Choosing moments to bound the energy of an eight-site piece of the triangular lattice in the Hubbard model

The sites, with one orbital each, lie on a triangular grid:

   1   2   3
 4   5   6   7
       8

The 13 nearest-neighbour bonds are 1–2–3, 4–5–6–7, 1–4, 1–5, 2–5, 2–6, 3–6, 3–7, 5–8 and 6–8. The Hamiltonian is H = −t Σ hᵢⱼ + U Σ nᵢ↑nᵢ↓, where hᵢⱼ = Σσ (c†ᵢσ cⱼσ + h.c.) hops along a bond. Here t = 1 and U = 8, so energies are in units of t.

E₀ is the lowest energy of this finite lattice model with four electrons. Which of 10 families of constraints raise a lower bound on it most cheaply?

Bounds are rounded outwards (lower ones down, upper ones up). Unless stated otherwise, gaps and percentages come from the printed numbers.

The one-electron levels are −3.602, −1.732, −0.660, 0, 1, 1.262, 1.732 and 2, so four free electrons close a shell below a gap of 1.072, at a total of −10.67. With the interaction, the best determinant found, with Sᶻ = 1, gives E₀ ≤ −7.12233, and a Lanczos vector of spin 0 over 784 determinants gives E₀ ≤ −8.45239. Their difference, 1.33006, serves as the correlation energy.

A ground state makes the matrix ⟨A†B⟩ positive semidefinite for A, B in any list of operators, and has ⟨A†(Σnᵢ − 4)⟩ = 0, so the least ⟨H⟩ under these conditions is a lower bound. The first list has 1, cᵢσ, nᵢ, nᵢ↑nᵢ↓, cᵢ↑cᵢ↓, the spins Sᵢ and their adjoints. Averaging over spin rotations and the symmetry (1↔3, 4↔7, 5↔6) leaves 119 unknown moments, and the bound is −10.66747, which up to rounding is no better than dropping the interaction. No state has the optimal moments found. They make site 5 empty, single and double with probabilities p₀ = 0.340, p₁ = 0.660 and p₂ = 0.000, for which Cauchy–Schwarz limits √(⟨h₁₅⟩² + ⟨h₂₅⟩² + ⟨h₄₅⟩² + ⟨h₅₆⟩² + ⟨h₅₈⟩²) to √(8p₁)(√p₀ + √p₂) = 1.34, yet they have √(1.171² + 0.827² + 0.991² + 0.474² + 0.498²) = 1.87.

At site 1 the equations of motion are
  [c₁↑, H] = −c₂↑ − c₄↑ − c₅↑ + 8n₁↓c₁↑,
  [n₁↓c₁↑, H] = 8n₁↓c₁↑ − (n₁↓c₂↑ − S⁻₁c₂↓ + c†₂↓c₁↑c₁↓) − (n₁↓c₄↑ − S⁻₁c₄↓ + c†₄↓c₁↑c₁↓) − (n₁↓c₅↑ − S⁻₁c₅↓ + c†₅↓c₁↑c₁↓).
They suggest some of these 10 candidates, each taken together with adjoints, spin-rotated images and i ↔ j:
- Hubbard operators: nᵢ↓cᵢ↑ on the 8 sites
- hops: Σσ c†ᵢσ cⱼσ on the 13 bonds
- spin-flip hops: c†ᵢ↑cⱼ↓ on the 13 bonds
- spin-dressed electrons: Sᶻᵢcⱼ↑ + S⁻ᵢcⱼ↓ on the 13 bonds
- charge-dressed electrons: nᵢcⱼ↑ on the 13 bonds
- exchange operators: Sᵢ·Sⱼ on the 13 bonds
- spin twists: Sᵢ×Sⱼ on the 13 bonds
- distant spin dressings: Sᶻᵢcₖ↑ + S⁻ᵢcₖ↓ on the 12 pairs i, k two bonds apart
- two-site density matrices: ρ ⪰ 0 on the 13 bonds
- three-site density matrices: ρ ⪰ 0 on the 23 connected triples

Each round tries every candidate left. The table gives the share of the remaining gap that it closes, and in brackets the moments that it adds. Of those that close at least 2% and a third of the round's largest share, the best per added moment is kept. A row ends when its family is kept. We stop after six rounds. Figures for sets whose bounds aren't printed use unrounded values.

candidate | round 1 | round 2 | round 3 | round 4 | round 5 | round 6
Hubbard operators | 62% (45) | 52% (25)
hops | 12% (177) | 14% (164) | 5% (164) | 5% (144) | 4% (120) | 8% (84)
spin-flip hops | 0.3% (137) | 7% (124) | 10% (124) | 1% (97) | 0% (85) | 0% (66)
spin-dressed electrons | 0% (244) | 24% (224) | 73% (284)
charge-dressed electrons | 6% (234) | 29% (214) | 48% (274) | 36% (435) | 39% (552)
exchange operators | 0% (112) | 0% (112) | 0.2% (112) | 0.1% (102) | 0.4% (78) | 0.1% (78)
spin twists | 0% (42) | 0.2% (42) | 1% (42) | 0% (42) | 0% (42) | 0% (42)
distant spin dressings | 0% (217) | 0.4% (217) | 39% (260) | 48% (443)
two-site density matrices | 30% (20)
three-site density matrices | 68% (846) | 54% (826) | 59% (806) | 47% (663) | 43% (629) | 41% (511)

round | added | moments | largest block | seconds for the kept set | E₀ ≥ | gap/correlation energy
1 | two-site density matrices | 139 | 10 | 0.06 | −10.01241 | 117%
2 | Hubbard operators | 164 | 10 | 0.09 | −9.19766 | 56%
3 | spin-dressed electrons | 448 | 23 | 0.2 | −8.65221 | 15%
4 | distant spin dressings | 891 | 36 | 0.8 | −8.55709 | 7.9%
5 | charge-dressed electrons | 1443 | 49 | 2.5 | −8.51673 | 4.8%
6 | three-site density matrices | 1954 | 49 | 8.8 | −8.49008 | 2.8%

The charge-dressed electrons work together with the two-site density matrices: they raise the bound by 0.127 in round 1, but by 0.451 in round 2. Once the spin-dressed electrons are in, the gain from three-site density matrices falls from 0.441 to 0.093. Leaving one family out of the final set multiplies its gap by 1.00 (two-site density matrices), 9.5 (Hubbard operators), 3.2 (spin-dressed electrons), 2.2 (distant spin dressings), 1.59 (charge-dressed electrons) and 1.71 (three-site density matrices).

Here are some uncertified moments of the optima found, beside the symmetry-averaged trial state's. Some spin correlations are left out.

moment | round 1 | round 2 | round 6 | trial state
⟨n₁⟩ | 0.548 | 0.548 | 0.554 | 0.561
⟨n₂⟩ | 0.509 | 0.448 | 0.429 | 0.421
⟨n₄⟩ | 0.490 | 0.430 | 0.530 | 0.539
⟨n₅⟩ | 0.584 | 0.553 | 0.574 | 0.579
⟨n₈⟩ | 0.248 | 0.490 | 0.255 | 0.221
⟨n₁↑n₁↓⟩ | 0.003 | 0.006 | 0.016 | 0.017
⟨n₂↑n₂↓⟩ | 0.001 | 0.009 | 0.011 | 0.012
⟨n₄↑n₄↓⟩ | 0.004 | 0.002 | 0.010 | 0.011
⟨n₅↑n₅↓⟩ | 0.009 | 0.013 | 0.026 | 0.028
⟨n₈↑n₈↓⟩ | 0.0001 | 0.003 | 0.002 | 0.002
⟨h₁₂⟩ | 0.626 | 0.688 | 0.549 | 0.532
⟨h₁₄⟩ | 0.966 | 0.936 | 0.920 | 0.931
⟨h₁₅⟩ | 0.937 | 0.809 | 0.887 | 0.909
⟨h₂₅⟩ | 0.900 | 0.638 | 0.744 | 0.749
⟨h₄₅⟩ | 0.735 | 0.750 | 0.802 | 0.818
⟨S₁·S₂⟩ | – | – | −0.027 | −0.024
⟨S₁·S₄⟩ | – | – | −0.125 | −0.137
⟨S₁·S₅⟩ | – | – | −0.149 | −0.157
⟨S₂·S₅⟩ | – | – | −0.084 | −0.086

The mean occupations per one-electron orbital, each rounded on its own, are:

level | round 1 | round 2 | round 6 | trial state
−3.602 | 1.965 | 1.854 | 1.853 | 1.855
−1.732 | 1.819 | 1.446 | 1.702 | 1.748
−0.660 | 0.152 | 0.688 | 0.149 | 0.085
0.000 | 0.034 | 0.002 | 0.094 | 0.091
1.000 | 0.006 | 0.002 | 0.060 | 0.073
1.262 | 0.004 | 0.003 | 0.052 | 0.052
1.732 | 0.020 | 0.004 | 0.053 | 0.057
2.000 | 0.0003 | 0.002 | 0.036 | 0.039

With the multipliers checked in interval arithmetic, the families kept give −8.49008 ≤ E₀ ≤ −8.45239. For other values of U, here is the bracket with the first list and Hubbard operators, and the share of it that one more family closes.

U | −8 | −2 | 1 | 2 | 4 | 16
E₀ ≤ | −19.503 | −12.027 | −10.167 | −9.761 | −9.159 | −7.836
E₀ ≥ | −20.152 | −12.192 | −10.214 | −9.925 | −9.607 | −9.041
hops | 0% | 0% | 0% | 0% | 0% | 0%
spin-flip hops | 0% | 0% | 0% | 0% | 0% | 0%
spin-dressed electrons | 17% | 49% | 75% | 76% | 75% | 69%
charge-dressed electrons | 41% | 52% | 63% | 62% | 58% | 52%
exchange operators | 0% | 0% | 0% | 0% | 0% | 0%
spin twists | 0% | 0% | 0% | 0% | 0% | 0%
distant spin dressings | 10% | 36% | 61% | 62% | 57% | 26%
two-site density matrices | 11% | 13% | 17% | 18% | 17% | 7%
three-site density matrices | 32% | 46% | 58% | 63% | 65% | 61%